Saturation field of competing exchange on the J₁–J₂ diamond lattice, J = (−1, 0.8)

Spins 1/2 sit on the infinite J₁–J₂ diamond lattice. Its 3D cell has two sites (A1, A2), and A2(1,0,0) is A2 shifted by (1,0,0) cells. Each cell's 16 bonds form two symmetry classes:
class 1, J₁ = −1: A1–A2, A1–A2(1,0,0), A1–A2(0,1,0), A1–A2(0,0,−1) (first neighbours, making a connected net)
class 2, J₂ = 0.8: A1–A1(1,0,0), A1–A1(0,1,0), A1–A1(0,0,1), A1–A1(1,−1,0), A1–A1(1,0,1), A1–A1(0,1,1), A2–A2(1,0,0), A2–A2(0,1,0), A2–A2(0,0,1), A2–A2(1,−1,0), A2–A2(1,0,1), A2–A2(0,1,1) (second neighbours, making separate nets)
H = Σ J Sᵢ·Sⱼ − h Σ Sᶻᵢ counts each bond once, with ħ = 1. Bound h*, the least h at which the fully polarized state is a ground state.

Bounds are rounded outwards (lower ones down, upper ones up), and a tiny safety margin can shift even round values. Gaps and percentages come from the printed bounds.

Let p₁, p₂ average the singlet projector Π = 1/4 − S·S by class, and n average ν = 1/2 − Sᶻ. A cell's energy exceeds the polarized state's by 4p₁ − 9.6 p₂ + 2hn. Since 0 ≤ Πᵢⱼ ≤ νᵢ + νⱼ, and the antiferromagnetic couplings sum to 9.6 at A1, h* ≤ 9.6.

Give a magnon, or one flipped spin, the amplitudes u = 1, 0 on A1, A2, changing sign with each step along the second or third axis. A bond's Π is then (Δu)²/2, and by class Σ(Δu)² is 4 × 1² = 4 and 4 × 2² = 16. So h* ≥ (−4 + 0.8 × 16)/(2 × 1) = 22/5 = 4.4.

Each of these optimized states lies below the polarized one for h under its entry, by interval arithmetic.
state | h* ≥
one magnon, with Bloch phases (5°, 135°, 165°) per cell | 4.556
two magnons over 3000 nearby relative positions, with Bloch phases (0°, 0°, 0°) per cell | 4.593
14 unentangled spins, repeated by (1,2,1) (1,0,2) (1,−1,−1), with n = 0.06 | 4.274
two 11-site clusters joined by four 4-site and two 3-site gates, repeated by (2,−1,0) (1,0,2) (0,3,1), with n = 0.08 | 4.284
A search for compact bound states of three or four magnons found none that beats one magnon.

Spread the coefficients of 4p₁ − 9.6 p₂ + 2hn over a cluster to make an operator W, perhaps with added terms whose weights cancel over equivalent places. If W ≥ 0, then summing its symmetry copies shows that no state lies below the polarized one, so h* ≤ h. Here are six of 50 clusters tried with tuned weights, each the best trade-off of bound and simplicity in its size range, except V, picked as a weaker contrast:
I, A1 with four of its 16 neighbours: A1, A2, A2(1,0,0), A2(0,1,0), A2(0,0,−1)
II, a triangle with four of its 30 neighbours: A1, A2, A1(0,0,1), A1(−1,0,0), A1(0,−1,0), A1(1,0,1), A1(0,1,1)
III, a triangle with six of its 30 neighbours: A1, A2, A1(0,0,1), A2(0,0,1), A2(0,0,−1), A2(1,0,0), A2(0,1,0), A2(1,0,1), A2(0,1,1)
IV, a triangle with eight of its 30 neighbours: A1, A2, A1(0,0,1), A1(−1,0,0), A1(0,−1,0), A2(0,0,1), A2(0,0,−1), A2(1,0,0), A2(0,1,0), A2(1,0,1), A2(0,1,1)
V, a class-2 triangle with nine of its 31 neighbours: A1, A1(1,0,0), A1(0,0,−1), A2(1,0,0), A2(0,0,−1), A2(1,0,−1), A2(0,1,0), A2(1,1,0), A2(0,1,−1), A1(1,−1,0), A1(0,−1,−1), A1(1,−1,−1)
VI, a class-2 tetrahedron with ten of its 34 neighbours: A1, A1(1,0,0), A1(0,1,0), A1(0,0,−1), A2, A2(2,0,0), A2(0,2,0), A2(0,0,−2), A2(1,0,0), A2(0,1,0), A2(0,0,−1), A2(1,1,0), A2(1,0,−1), A2(0,1,−1)
The table has the best h at which a search by Newton's method certified each, to 0.001, with the number of free weights in brackets.
cluster | sites | equal weights | tuned weights | added pair terms | added three-site terms | gap relative to 4.593 | seconds
I | 5 | 6.751 | 4.979 (1) | none free | none free | 8.4% | 0.5
II | 7 | 7.854 | 4.979 (8) | 4.974 (18) | 4.967 (34) | 8.1% | 3
III | 9 | 8.042 | 4.957 (10) | 4.952 (24) | 4.936 (68) | 7.5% | 7
IV | 11 | 6.821 | 4.952 (14) | 4.941 (40) | not run | 7.6% | 10
V | 12 | 6.163 | 5.648 (4) | 5.624 (12) | not run | 22% | 6
VI | 14 | 7.211 | 4.905 (5) | 4.894 (11) | not run | 6.6% | 33

At h = 4.91, number the sites of VI from 1 to 14 and share out these weights evenly:
Π, class 1, total 4: 0.757 over 1–5, 2–6, 3–7, 4–8; 3.243 over 1–9, 1–10, 1–11, 2–9, 2–12, 2–13, 3–10, 3–12, 3–14, 4–11, 4–13, 4–14
Π, class 2, total −9.6: −0.226 over 1–2, 1–3, 1–4, 2–3, 2–4, 3–4; −4.277 over 5–9, 5–10, 5–11, 6–9, 6–12, 6–13, 7–10, 7–12, 7–14, 8–11, 8–13, 8–14; −5.097 over 9–10, 9–11, 9–12, 9–13, 10–11, 10–12, 10–14, 11–13, 11–14, 12–13, 12–14, 13–14
ν, total 9.82: −0.721 over 1, 2, 3, 4; 2.372 over 5, 6, 7, 8; 8.169 over 9, 10, 11, 12, 13, 14
With 1 to 6 flipped spins, W's lowest levels are 0.0011, 0.0012, 0.019, 0.065, 0.12, 0.23, and no other sector of flipped spins goes below the least of them. Interval Cholesky factorization proves W ≥ 0.0010 outside the polarized state, where it vanishes, so h* ≤ 4.91. The table's 4.905 comes from a separate certificate at that h, with the weights tuned to seven decimals.

The best upper bound is the table's entry for VI with added pair terms, whose certificate isn't printed. So 4.593 ≤ h* ≤ 4.894. Cluster VI closes 94% of the distance from 9.6 to 4.593.